Bazley's bounds for two electrons on a 3-sphere, with truncated Coulomb repulsion

Two electrons on the surface of a 3-sphere in ℝ⁴ have H = −½(∇₁² + ∇₂²) + V, with V = 10/(1 + r) along the chord r, for unit radius. E is the second level of symmetry ¹Fᵉ, whose states are functions of r times (ζ₁z₂ − ζ₂z₁)(ζ₁² − ζ₂²), with ζ = x + iy.

Bounds are rounded outwards (lower ones down, upper ones up). Gaps come from the printed numbers.

Write the state as f(r) times the free state with orbital momenta 1 and 3. On f, H = 9 + K + V, and means ⟨…⟩ have the weight r⁶(4 − r²)^(5/2) on [0, 2]. Here Krᵏ = ¼k(k + 12) rᵏ − k(k + 5) rᵏ⁻², so Kr² = −14 + 7r² and Kr⁴ = −36r² + 16r⁴. ⟨Krᵏ⟩ = 0 and ⟨r⟩ = μ = (65536/15015)/π ≈ 1.389328 give ⟨r²⟩ = 2, ⟨r³⟩ = (32/15)μ, ⟨r⁴⟩ = 9/2, ⟨r⁵⟩ = (256/51)μ, ⟨r⁶⟩ = 11, ⟨r⁷⟩ = (4096/323)μ, ⟨r⁸⟩ = 143/5 and ⟨r⁹⟩ = (32768/969)μ.

K has eigenfunctions f₀ = 1, f₁ = 1 − (1/2)r² and f₂ = 1 − (8/7)r² + (2/7)r⁴, at 0, 7 and 16, and ⟨f₁²⟩ = ⟨1 − r² + (1/4)r⁴⟩ = 1 − 2 + 9/8 = 1/8 and ⟨f₂²⟩ = ⟨1 − (16/7)r² + (92/49)r⁴ − (32/49)r⁶ + (4/49)r⁸⟩ = 1 − 32/7 + 414/49 − 352/49 + 572/245 = 1/35. If P projects on the first n, Schwarz's inequality gives Bazley's V ≥ P(PV⁻¹P)⁻¹P. K plus this smaller operator is an n × n matrix with all other levels untouched, so its levels are lower bounds. V⁻¹ = (1 + r)/10 needs
⟨f₀|1 + r|f₀⟩ = ⟨1 + r⟩ = 1 + μ
⟨f₀|1 + r|f₁⟩ = ⟨1 + r − (1/2)r² − (1/2)r³⟩ = 1 + μ − 1 − (16/15)μ = −(1/15)μ
⟨f₁|1 + r|f₁⟩ = ⟨1 + r − r² − r³ + (1/4)r⁴ + (1/4)r⁵⟩ = 1/8 + (31/255)μ
⟨f₀|1 + r|f₂⟩ = ⟨1 + r − (8/7)r² − (8/7)r³ + (2/7)r⁴ + (2/7)r⁵⟩ = −(1/255)μ
⟨f₁|1 + r|f₂⟩ = ⟨1 + r − (23/14)r² − (23/14)r³ + (6/7)r⁴ + (6/7)r⁵ − (1/7)r⁶ − (1/7)r⁷⟩ = −(67/4845)μ
⟨f₂|1 + r|f₂⟩ = ⟨1 + r − (16/7)r² − (16/7)r³ + (92/49)r⁴ + (92/49)r⁵ − (32/49)r⁶ − (32/49)r⁷ + (4/49)r⁸ + (4/49)r⁹⟩ = 1/35 + (6493/237405)μ.
Normalized, V⁻¹ ≈ [[0.2389, −0.02620, −0.003223], [−0.02620, 0.2351, −0.03215], [−0.003223, −0.03215, 0.2330]], which is inverted before rounding.
For n = 2, inverting and adding K gives [[4.237, 0.472], [0.472, 11.306]], with second eigenvalue 7.7715 + √(3.5345² + 0.472²) ≈ 11.337 < 16, so E − 9 ≥ 11.337.
For n = 3, inverting and adding K gives [[4.2407, 0.4898, 0.1262], [0.4898, 11.3915, 0.6127], [0.1262, 0.6127, 20.3783]], with second eigenvalue 11.382 < 27, so E − 9 ≥ 11.382.

Rayleigh–Ritz in the same functions gives upper bounds. Here are the bounds on E − 9, with gaps relative to V's shift of this level, about 4.39.
n | lower | upper | gap
2 | 11.337 | 11.435 | 2.2%
3 | 11.3821 | 11.3877 | 0.13%
4 | 11.38561 | 11.38651 | 0.021%
8 | 11.3863651 | 11.3863739 | 0.00020%
16 | 11.386373384 | 11.386373432 | 1.1×10⁻⁶%
32 | 11.38637343061 | 11.38637343078 | 3.9×10⁻⁹%
Altogether 20.38637343061 ≤ E ≤ 20.38637343078.